A correlation in the repulsive lattice gas on a three-dimensional net with coordination 4 and 5

The infinite net has sites A, B and C in each cell (x,y,z). The bonds are A–B, A–B(0,−1,0), A–C(1,0,0), A–C(0,0,−1), A–C(1,−1,−1), B–C, B–C(0,1,0) and their translates, where a bare letter means cell 0. Each site holds n = 0 or 1 particles. The Boltzmann weight has a factor (1/3)^(nᵢnⱼ) for each bond. Bound ⟨nᵢnⱼ⟩ on sites A and C(0,0,−1), averaged over the lattice's symmetries, in any periodic Gibbs state.

Bounds are rounded outwards (lower ones down, upper ones up), and the gaps between them come from the printed numbers.

Averaging over lattice symmetries keeps a state Gibbs. In a Gibbs state any finite set of free sites has Boltzmann probabilities given its boundary (the Dobrushin–Lanford–Ruelle equations), but the boundary's distribution is unknown. So any quantity's average lies between its least and greatest conditional mean, and terms that average to zero by symmetry may be added to it first. The tables give these conditional means, with one boundary state for each distinct row of means, and in each ⟨X⟩ is the wanted average.

Let site 0 = A be free, with the boundary 1 = B, 2 = B(0,−1,0), 3 = C(1,0,0), 4 = C(0,0,−1), 5 = C(1,−1,−1). Take X = (n₀n₃ + n₀n₄)/2, Y = n₀, V = (n₃ + n₄)/2 and W = n₅. By symmetry ⟨Y⟩ = ⟨V⟩ and ⟨V⟩ = ⟨W⟩.
boundary | odds 0:1 | X | Y | V | W | X + (1/7)(Y − V) − (1/28)(V − W)
00000 | 1:1 | 0 | 1/2 | 0 | 0 | 1/14
00001 | 3:1 | 0 | 1/4 | 0 | 1 | 1/14
00010 | 3:1 | 1/8 | 1/4 | 1/2 | 0 | 1/14
00011 | 9:1 | 1/20 | 1/10 | 1/2 | 1 | 0.011
00110 | 9:1 | 1/10 | 1/10 | 1 | 0 | −0.064
00111 | 27:1 | 1/28 | 1/28 | 1 | 1 | −0.102
01000 | 3:1 | 0 | 1/4 | 0 | 0 | 0.036
01001 | 9:1 | 0 | 1/10 | 0 | 1 | 0.050
01010 | 9:1 | 1/20 | 1/10 | 1/2 | 0 | −0.025
01011 | 27:1 | 1/56 | 1/28 | 1/2 | 1 | −0.031
01110 | 27:1 | 1/28 | 1/28 | 1 | 0 | −0.138
01111 | 81:1 | 1/82 | 1/82 | 1 | 1 | −0.129
11000 | 9:1 | 0 | 1/10 | 0 | 0 | 0.014
11001 | 27:1 | 0 | 1/28 | 0 | 1 | 0.041
11010 | 27:1 | 1/56 | 1/28 | 1/2 | 0 | −0.066
11011 | 81:1 | 1/164 | 1/82 | 1/2 | 1 | −0.046
11110 | 81:1 | 1/82 | 1/82 | 1 | 0 | −0.165
11111 | 243:1 | 1/244 | 1/244 | 1 | 1 | −0.138
X is least at 00000, 00001 and four other rows, so ⟨X⟩ ≥ 0. X + (1/7)(Y − V) − (1/28)(V − W) is greatest at 00000, 00001 and 00010, so ⟨X⟩ ≤ 1/14.

Using every such identity gives a linear program for the boundary states' probabilities. Each row below adds one set of free sites, which replaces any that it contains. Gaps are relative to |⟨nᵢnⱼ⟩|, which is 0.0280 at the last row's midpoint.
region added | unknowns | ⟨nᵢnⱼ⟩ ≥ | ⟨nᵢnⱼ⟩ ≤ | gap | time
each single site | 34 | 0.001 | 0.060 | 211% | 0.01 s
B(0,−1,0), A | 96 | 0.003 | 0.051 | 171% | 0.01 s
A, B | 192 | 0.006 | 0.043 | 132% | 0.04 s
C(0,0,−1), A | 328 | 0.018 | 0.039 | 75% | 0.09 s
B(0,−1,0), A, B | 328 | 0.018 | 0.039 | 75% | 0.06 s
B(0,−1,0), A, C | 648 | 0.019 | 0.038 | 68% | 0.3 s
B(0,−1,0), A, B, C | 472 | 0.019 | 0.038 | 68% | 0.1 s
B(0,−2,0), B(0,−1,0), C(0,−1,0), A, B | 1,784 | 0.019 | 0.037 | 64% | 2 s

In row 6, the range is [4×10⁻⁵, 0.101] from one region and its own symmetries alone, [0.013, 0.072] with identities between single sites and [0.018, 0.039] with those between pairs. The largest shifts, in total variation, that each neighbour alone can cause in a site's distribution sum to as much as 5×1/4 = 1.25, so Dobrushin's criterion does not apply. With the weight (1/3)^(nᵢnⱼ) changed to w^(nᵢnⱼ), row 6 gives [0.003, 0.014] at w = 1/8, [0.007, 0.023] at w = 1/5, [0.045, 0.063] at w = 1/2 and [0.088, 0.099] at w = 2/3.